Is there a gap in a qubit chain with the move 0101 ↔ 1100?

Each site of an infinite chain has the states |0⟩, |1⟩, and H = Σhᵢ, where hᵢ acts on 4 consecutive sites as P₁ + (1/2)P₂, with orthogonal projectors on
P₁: |0101⟩ − |1100⟩
P₂: |1010⟩
Bound Δ, the infimum of the positive spectrum over all finite defects and domain walls between zero-energy states.

All bounds are rounded outwards (lower ones down, upper ones up).

The moves conserve the count N(1). Up to period 3, the repeating patterns on which no term acts are 0, 1, 001 and 011.

On 5 sites, h₁+h₂ splits the strings on which it acts into connected classes:
00101 01100 (and 1 more with this spectrum): [[1,−1], [−1,1]]/2, eigenvalues 0, 1
01010 11000 (and 1 more with this spectrum): [[2,−1], [−1,1]]/2, characteristic polynomial 4x² − 6x + 1, eigenvalues (3 − √5)/4, (3 + √5)/4
10100 (and 1 more with this spectrum): 1/2

On 7 sites, h₁+h₂+h₃+h₄ has these classes:
0000101 0001100 (and 7 more with this spectrum): [[1,−1], [−1,1]]/2, eigenvalues 0, 1
0001010 0011000 (and 9 more with this spectrum): [[2,−1], [−1,1]]/2, characteristic polynomial 4x² − 6x + 1, eigenvalues (3 − √5)/4, (3 + √5)/4
0010101 0011100 0110001 (and 1 more with this spectrum): [[3,−1,−1], [−1,1,0], [−1,0,1]]/2, characteristic polynomial (2x − 1)(4x² − 8x + 1), eigenvalues (2 − √3)/2, 1/2, (2 + √3)/2
0011010 (and 11 more with this spectrum): 1/2
0100101 0101100 1100100 (and 1 more with this spectrum): [[1,−1,0], [−1,2,−1], [0,−1,1]]/2, eigenvalues 0, 1/2, 3/2
0101010 0111000 1100010 (and 1 more with this spectrum): [[4,−1,−1], [−1,1,0], [−1,0,1]]/2, characteristic polynomial (2x − 1)(2x² − 5x + 1), eigenvalues (5 − √17)/4, 1/2, (5 + √17)/4
1010100 1110000 (and 1 more with this spectrum): [[3,−1], [−1,1]]/2, characteristic polynomial 2x² − 4x + 1, eigenvalues (2 − √2)/2, (2 + √2)/2

Lower bounds. Let εₘ be the least nonzero level of m consecutive terms with open ends. Terms more than 3 apart commute, so their products are ≥ 0, and ‖h‖ ≤ 1. Squaring the block and adding its translates, as Knabe did, then gives Δ ≥ (mεₘ − 3²)/(m − 3), which no length below makes positive. A semidefinite program also looks for a γ for which H² − γH splits into positive m-term pieces and positive distant products, so Δ ≥ γ.
m | largest matrix | εₘ ≥ | in the class of | unknowns in the program | γ | seconds
4 | 3 | 0.1339 | 0010101 | 31 | fails (≈ −0.30) | 0.04
5 | 5 | 0.0990 | 01001010 | 86 | fails (≈ −0.12) | 0.07
6 | 5 | 0.0864 | 010010101 | 226 | fails (≈ −0.10) | 0.1
7 | 8 | 0.0864 | 0010010101 | – | not run | 0.1
8 | 8 | 0.0603 | 01001001010 | – | not run | 0.3
9 | 13 | 0.0566 | 010010010101 | – | not run | 0.5

Upper bounds. H maps a finite defect in such patterns only to other shapes and positions of it, and any positive level among these is at least Δ (z is the Bloch phase per step, tried at ±1). A search of hundreds of defects for low levels gave these examples:
- …111 01 000… cannot move. On it H = 1/2.
- …111 000… and …111 0101 000… form a closed class, which stays in place. On it 2H = [[1,−1], [−1,3]]. Here the lowest level is (2 − √2)/2 ≤ 0.2929.
- …010010 1 100100… only hops, in steps of 3. On it 2H = 2 − z − z⁻¹. Its rank is 0 at z = 1 but 1 at z = −1. So a band rises continuously from zero, as about 4.5 times the squared change in wave number.

Hence Δ = 0, and no block of any length could give a positive bound.